A donor in a parabolic dot

The confinement has ω_x = 0.25, ω_y = 0.25 and ω_z = 0.5. In effective atomic units and without spin, H = ½p² + 0.03125x² + 0.03125y² + 0.125z² − 1/r. Enclose E, the lowest level with L_z = m = 0 and even parity under z → −z, in the 3D continuum.

Bounds, including intermediate ones, are rounded outwards (lower ones down, upper ones up), and each ε up to which W ≥ 0 is proved is rounded down. Gaps and percentages come from the printed numbers.

Expanded, H = H₀ − 1/r with H₀ = ½p² + 0.03125ρ² + 0.125z², where ρ² = x² + y². Its transverse frequency is 0.25. Its spectrum in the sector starts at E₀ = 0.25 + 0.5·0.5 = 0.5.

Dropping the harmonic terms leaves the Coulomb level n = 1, so E ≥ −1/2. Giving 0.43p² to the attraction puts its level n = 1 at −0.5/0.86. Then H₀ − 0.43p² starts at 0.5·√0.14 ≥ 0.1870. Together, E ≥ −0.3944. From above, the trial function e^(−λr) with nℓ = 1s has ⟨H⟩ = 0.5λ² − λ + 0.1875/λ², and λ = 1.2 gives E ≤ −0.3497.

To prove E ≥ ε, show that H − ε has no negative eigenvalue. For a share t of the kinetic energy, write H − ε = [t(p² + λ²)/2 − 1/r] + W. The bracket is diagonal in the Sturmians, which are Coulomb functions with the common exponent λ and ⟨1/r⟩ = 1. Its entries are tλn − 1, with n = radial nodes + ℓ + 1, so only the first few are negative. If W ≥ 0, then W ≥ WP(PWP)⁻¹PW for any projector P (Aronszajn), and with P on a few Sturmians that leaves a finite matrix. For one function φ, with w = ⟨s, Wφ⟩ on each Sturmian s, the determinant changes sign, so that one negative eigenvalue is lifted, if ⟨φ, Wφ⟩ + Σw²/(tλn − 1) < 0. Sturmians left out of a table have w = 0.

Take t = 0.737, λ = 1.3 and ε = −0.3675. Then H₀ − 0.3685p² starts at 0.5·√0.263 ≥ 0.25641. That is at least ε + tλ²/2 = 0.255265, so W ≥ 0. For the single Sturmian φ with nℓ = 1s,
  Wφ = [0.3419/r − 0.4775 + 0.03125ρ² + 0.125z²]φ.
The table has each operator's element between s and φ at λ = 1. By scaling, w is their sum with the weights −0.4775/1.3 ≈ −0.36731, 0.03125/1.3³ ≈ 0.014224 and 0.125/1.3³ ≈ 0.056896, plus 0.3419 for s = φ.
s (nℓ) | overlap | ρ² | z² | w | tλn − 1 | w²/(tλn − 1)
1s | 1 | 2 | 1 | 0.05993 | −0.0419 | −0.08572
2s | −√2/2 | −3√2 | −3√2/2 | 0.07869 | 0.9162 | 0.006758
3s | 0 | 2√3 | √3 | 0.1478 | 1.8743 | 0.01165
3d | 0 | −√6 | √6 | 0.1045 | 1.8743 | 0.005826
4s | 0 | −1 | −1/2 | −0.04267 | 2.8324 | 6.428e-4
4d | 0 | 1 | −1 | −0.04267 | 2.8324 | 6.428e-4
The last column and ⟨φ, Wφ⟩ = 0.05993 add up to −2.7e-4 < 0. That lifts the bracket's only negative entry, so E ≥ −0.3675.

Now P takes all Sturmians with n ≤ N. The upper bound is Rayleigh–Ritz's in the same shells, with its own λ, and both are checked in interval arithmetic.
N | functions | λ | t | lower | upper | gap/binding | seconds, given λ
1 | 1 | 1.4 | 0.6678 | −0.3664 | −0.349 | 0.020 | 0.01
2 | 2 | 1.8 | 0.4539 | −0.3660 | −0.3590 | 0.0081 | 0.01
3 | 4 | 1.5 | 0.604 | −0.364997 | −0.36422 | 9.0e-4 | 0.009
5 | 9 | 1.5 | 0.604 | −0.364908 | −0.364866 | 4.9e-5 | 0.01
7 | 16 | 2 | 0.3793 | −0.3648997 | −0.3648951 | 5.3e-6 | 0.02
10 | 30 | 2.5 | 0.2548 | −0.364896810 | −0.364896776 | 3.9e-8 | 0.02
The binding energy obeys 0.864896776 ≤ E₀ − E ≤ 0.864896810, and relative gaps use its lower end. The earlier lower bounds fall short of the best upper one by 16% (free atom), 3.4% (shared kinetic energy) and 0.30% (one-function projection). For a host like CdTe (mass 0.1, permittivity 10) the energy unit is 27.2 meV, so this level lies about 23.5 meV below E₀.

Perturbation theory from −1/2 adds 0.1875 at first order, and −129/1024 (ℓ = 0) and −15/512 (ℓ = 2) at second order. Its total, −0.468, is below the best lower bound by 12% of the binding energy.

At N = 5 and λ = 1.5, a small t leaves more Sturmians with tλn < 1, and a large t makes W ≥ 0 fail sooner:
t | 1/(tλ) | W ≥ 0 is proved up to ε = | lower
0.06 | 11.1 | 0.4172 | none found
0.2 | 3.33 | 0.2222 | −0.36532
0.3 | 2.22 | 0.0808 | −0.36509
0.604 | 1.10 | −0.3649 | −0.364908
0.8 | 0.833 | −0.6764 | −0.677

The best Ritz function's moments (uncertified), with the first trial's in brackets, are ⟨1/r⟩ ≈ 1.17 (1.20), ⟨ρ²⟩ ≈ 1.35 (1.39) and ⟨z²⟩ ≈ 0.546 (0.694). The weights of ℓ = 0, 2 and 4 are 0.9968, 0.0031 and 2.4e-5.

Other levels, bounded the same way:
sector | level | lower | upper | level − E ≥ | ≤
m = 0, odd in z | 1 | 0.49702 | 0.49704 | 0.86191 | 0.86194
m = 1, even in z | 1 | 0.30592 | 0.30593 | 0.67081 | 0.67083
m = 1, odd in z | 1 | 0.88792 | 0.88794 | 1.25281 | 1.25284

Varying a factor on the confining frequencies:
factor | E₀ | binding at least | at most
0.3 | 0.15 | 0.63411 | 0.63412
0.7 | 0.35 | 0.77580 | 0.77583
1 | 0.5 | 0.86489 | 0.86490
1.4 | 0.7 | 0.96903 | 0.96904